Delsarte–Yudin and Cohn–Woo three-point bounds for 38 axes on ℝP⁵ with the Riesz repulsion 1/r²

N = 38 undirected axes in ℝ⁶ act as classical particles. Two at an angle θ have the distance r = sin θ. The energy E sums 1/r² over all 703 pairs, and E₀ is its minimum.

Bounds are rounded outwards (lower ones down, upper ones up) after allowing for numerical error, which can move even a round value. The percentages that pairs and triples leave or close come from the printed bounds, and shares of the slack are rounded so that they add up.

With t = cos²θ, a pair has f(t) = 1/(1 − t). The zonal polynomials of ℝP⁵ are P₁ = (6t − 1)/5, P₂ = (80t² − 48t + 3)/35, P₃ = (112t³ − 120t² + 30t − 1)/21, P₄ = (2304t⁴ − 3584t³ + 1680t² − 240t + 5)/165, … By the addition theorem, each structure factor S_k = 1 + (1/19) Σ_pairs P_k(t) is a sum of squares. For h = Σ c_k P_k,
E = 722 c₀ − 19 h(1) + Σ_pairs (f − h) + 19 Σ_(k≥1) c_k S_k,
so E₀ ≥ 722 c₀ − 19 h(1) if h ≤ f and c₁, c₂, … ≥ 0.

Where should h touch f? The uniform moments are ⟨t^j⟩ = 1/6, 1/16, 1/32, … If S₁ to S_m vanished, a particle's 37 partners would have Σ t^j = 38⟨t^j⟩ − 1 = 16/3, 11/8, 3/16, … up to j = m. Rule m, the Gauss or Radau quadrature for these sums, puts w partners at each root t of a polynomial. As f's derivatives are nonnegative, its Hermite interpolant there is an h ≤ f. Each has c_k ≥ 0, and proves E₀ ≥ 19 Σ w f. The last column is the rule's own 1 + Σ w P_(m+1)(t), which no real configuration can make negative. All entries are calculated from the unrounded t and w.
m | polynomial | t (w) | f(t) | lower bound | S_(m+1)
1 | 111t − 16 | 0.144 (37) | 1.168 | 821.3 | −1.4
2 | t(128t − 33) | 0 (16.31), 0.258 (20.69) | 1.000, 1.347 | 839.533 | 0.89
At m = 3, 680t² + 12t − 27 has a root outside (0, 1). Rule 2 has S₄ = 1.9, S₅ = 0.073, S₆ = 1.4, S₇ = 1.0, S₈ = 0.89, and nothing negative up to k = 14, so by duality those degrees add nothing.

For an explicit h of degree 2, round the nodes to 0, 0.25, 0.25 (doubled where h is tangent). Calculated unrounded and shown to 6 decimals, f's divided differences are
order 0: 1, 1.333333, 1.333333
order 1: 1.333333, 1.777778
order 2: 1.777778
h = 1 + 1.333333t + 1.777778t(t − 0.25)
= 1 + 0.888889t + 1.777778t²
= 1.259259 + 1.62963 P₁ + 0.777778 P₂.
Here f − h = t(t − 0.25)² f⁽³⁾(ξ)/6 ≥ 0, h(1) = 3.666667 and E₀ ≥ 839.51.

Could real particles follow rule 2? Call its shells A, B. The polynomials ℓ_a = Σ ℓ_ak P_k that are 1 on shell a and 0 on the others are 0.3535 − 3.2323 P₁, 0.6465 + 3.2323 P₁. Sums of their products would be uniform averages, so a pair in shell c, at t, would carry 38 Σ ℓ_ak ℓ_bk P_k(t)/n_k − ℓ_a(1)δ_bc − ℓ_b(1)δ_ac triangles with the other sides a and b, where n_k = 1, 20 counts harmonics. The table uses the unrounded t and ℓ.
ab on c | Gram determinant (best signs) | count
AA on A | 1 | 6.537
AB on A | 0.742 | 8.776
BB on A | 0.484 | 11.911
AA on B | 0.742 | 6.921
AB on B | 0.484 | 9.392
BB on B | 0.488 | 10.294
The counts aren't all integers.

For three distinct particles x, y, z let u = x·y, v = x·z, p = y·z − uv and q = (1 − u²)(1 − v²). The zonal polynomials of the azimuths about x become Q₀ = 1, Q₁ = p, Q₂ = (5p² − q)/4, Q₃ = (7p³ − 3pq)/4, Q₄ = (21p⁴ − 14p²q + q²)/8, Q₅ = (33p⁵ − 30p³q + 5pq²)/8, … Averaged over triples, for i, j of the parity of k, M_k[i, j] = 36⟨u^i v^j Q_k⟩ + ⟨u^(i+j) (1 − u²)^k⟩ is positive semidefinite, by the same addition theorem, and the Gram determinant requires q ≥ p². A semidefinite program adds this up to total degree D, and interval arithmetic verifies its bound (D = 24 lost precision and is left out).
D | moments | nearest shells t (w) with w > 0.06, uncertified | lower bound | seconds
8 | 14 | 0 (16.3), 0.26 (20.7) | no gain | 0.3
12 | 33 | 0 (16), 0.07 (0.6), 0.26 (20.3), 0.33 (0.1) | 839.603 | 0.3
16 | 63 | 6×10⁻⁵ (15.5), 0.05 (1), 0.18 (1.2), 0.26 (19.3) | 839.697 | 0.9
20 | 107 | 2×10⁻⁵ (15.7), 0.06 (0.5), 0.16 (1.6), 0.26 (19), 0.35 (0.2) | 839.729 | 4.6

The best of 1000 numerical descents has, numerically, 4 kinds of site (16 + 12 + 8 + 2), with t from 0 to 0.326. Its verified energy gives 839.729 ≤ E₀ ≤ 840.363. Random positions average 937.33, so the correlation energy (the amount that the upper bound saves) is 96.97. Pairs alone leave 0.86% of the correlation energy. Triples close 0% of that at D = 8, 8.4% at D = 12, 19.8% at D = 16 and 23.6% at D = 20, leaving 0.65%.

At D = 16 the gain over pairs (uncertified) falls to 86% without q ≥ p², 95% without M₀, 46% without M₁, 4% without M₂, 49% without M₃, 80% without M₄ and 74% without M₅. These tests don't cover the other constraints. At D = 20, S₁ to S₄ are 0, 0.00062, 0.91, 1.9 in the relaxed optimum (where 0 means under 10⁻⁴) and 0.00020, 0.030, 0.90, 1.9 in the trial. On the trial, the certificate's slack comes from M₂ (42%), M₃ (21%), M₅ (19%), penalized triangles (10%) and smaller terms (8%). No pair's slack can exceed the gap, so interval bounds on it show that a ground state has every r ≥ 0.31.